Proving the ground-state spin of a seven-site cluster with 13 bonds as a site energy varies

The seven sites have one orbital each, and the 13 bonds are 1–2–…–7, 1–3, 1–4, 1–5, 2–4, 2–5, 3–5 and 4–6. The Hamiltonian is H = −t Σ hᵢⱼ + U Σ nᵢ↑nᵢ↓ + V Σ (nᵢ − 1)(nⱼ − 1), where hᵢⱼ = Σσ (c†ᵢσ cⱼσ + h.c.) hops along a bond. Here t = −1, U = 6 and V = 2 on the bonds, so energies are in units of |t|.

Let H(λ) be this Hamiltonian with the energy of sites 4 and 5 raised by λ. E(S) is the finite model's lowest energy with six electrons and total spin S. Which spin is lowest at each point of 1 ≤ λ ≤ 4?

Lower bounds are rounded down (after a tiny safety margin that can shift even round values), intervals where the spin is proved are rounded inwards, and those that contain a crossing outwards. Percentages come from the printed intervals.

Values on a grid prove nothing in between, but each E is a minimum of functions linear in λ, and so is concave. It therefore lies above the chord through any two lower bounds, between their points, and below the straight line ⟨H(λ)⟩ of any one trial state, whose slope is that state's occupation of the shifted sites. The lower bounds below come from verified Cholesky factorizations (the numbers of multiplets are 490 for S = 0, 588 for S = 1 and 140 for S = 2; 1.7 s in all), and the lines from the lowest state at each point, rounded upwards.

λ | E(0) ≥ | line above E(0) | E(1) ≥ | line above E(1) | E(2) ≥ | line above E(2) | other spins ≥
1 | −3.6583 | −5.1066 + 1.4484λ | −3.7621 | −5.1946 + 1.4327λ | −3.9524 | −5.5838 + 1.6316λ | −2.6835
1.95 | −2.3643 | −4.8748 + 1.2875λ | −2.4712 | −4.9958 + 1.2948λ | −2.4728 | −5.3751 + 1.4885λ | −1.3147
2 | −2.3001 | −4.8618 + 1.281λ | −2.4066 | −4.9844 + 1.289λ | −2.3986 | −5.3619 + 1.4818λ | −1.2449
2.5 | −1.6745 | −4.7346 + 1.2241λ | −1.7753 | −4.8703 + 1.2381λ | −1.6736 | −5.2225 + 1.4197λ | −0.5582
2.8 | −1.4084 | −3.5104 + 0.7508λ | −1.4078 | −4.803 + 1.2127λ | −1.2528 | −5.1342 + 1.3863λ | −0.1559
2.81 | −1.4009 | −3.5062 + 0.7493λ | −1.3957 | −4.8008 + 1.2119λ | −1.2389 | −5.1312 + 1.3852λ | −0.1426
3 | −1.3701 | −1.783 + 0.1377λ | −1.2697 | −3.0164 + 0.5823λ | −0.9776 | −5.0742 + 1.3656λ | 0.1085
4 | −1.2531 | −1.6498 + 0.0992λ | −0.7611 | −2.5237 + 0.4407λ | 0.3424 | −4.7727 + 1.2789λ | 1.3891

The lines above E(0) from λ = 3 and 4 meet at λ ≈ 3.4597, at a height of −1.3066. The nearest rival chord, under E(1), is at −1.0359 there and clears both ends too, so S = 0 on that whole interval. Between λ = 1.95 and 2, the chord under E(1) minus the line −5.3751 + 1.4885λ above E(2) goes from 0.001325 to −0.0085, which gives S = 2 from 1.95 up to 1.9567. Between λ = 2.5 and 2, the chord under E(2) minus the line −4.8703 + 1.2381λ above E(1) goes from 0.10145 to −0.0045, which gives S = 1 from 2.5 down to 2.022. Between λ = 2.81 and 3, the chord under E(1) minus the line −3.5062 + 0.7493λ above E(0) goes from 0.004967 to −0.0114, which gives S = 0 from 2.81 up to 2.867. The points were chosen one at a time, each near the middle of a long stretch that was still open. Using every interval's chords and the lines from its two ends, they decide this much:

point added | proved | share of the range left open
1 and 4 | S = 2 on (1, 1.3); S = 0 on (3.46, 4) | 72%
2 | S = 2 on (1, 1.93); S = 1 on (1.98, 2.13); S = 0 on (3.33, 4) | 42%
3 | S = 2 on (1, 1.93); S = 1 on (1.98, 2.29); S = 0 on (2.9, 4) | 22%
2.5 | S = 2 on (1, 1.93); S = 1 on (1.98, 2.65); S = 0 on (2.89, 4) | 9.7%
2.8 | S = 2 on (1, 1.934); S = 1 on (1.971, 2.797); S = 0 on (2.8, 2.805) and (2.819, 4) | 1.8%
1.95 | S = 2 on (1, 1.956); S = 1 on (1.96, 2.797); S = 0 on (2.8, 2.805) and (2.819, 4) | 0.70%
2.81 | S = 2 on (1, 1.9567); S = 1 on (1.9599, 2.797); S = 0 on (2.7993, 4) | 0.18%

The quintet and the triplet cross somewhere in 1.9567 ≤ λ ≤ 1.9599. At λ = 1.95 their lines' slopes are 1.4885 and 1.2948, so raising λ favours the triplet. The triplet and the singlet cross somewhere in 2.7970 ≤ λ ≤ 2.7993. At λ = 2.8 their lines' slopes are 1.2127 and 0.7508, so raising λ favours the singlet.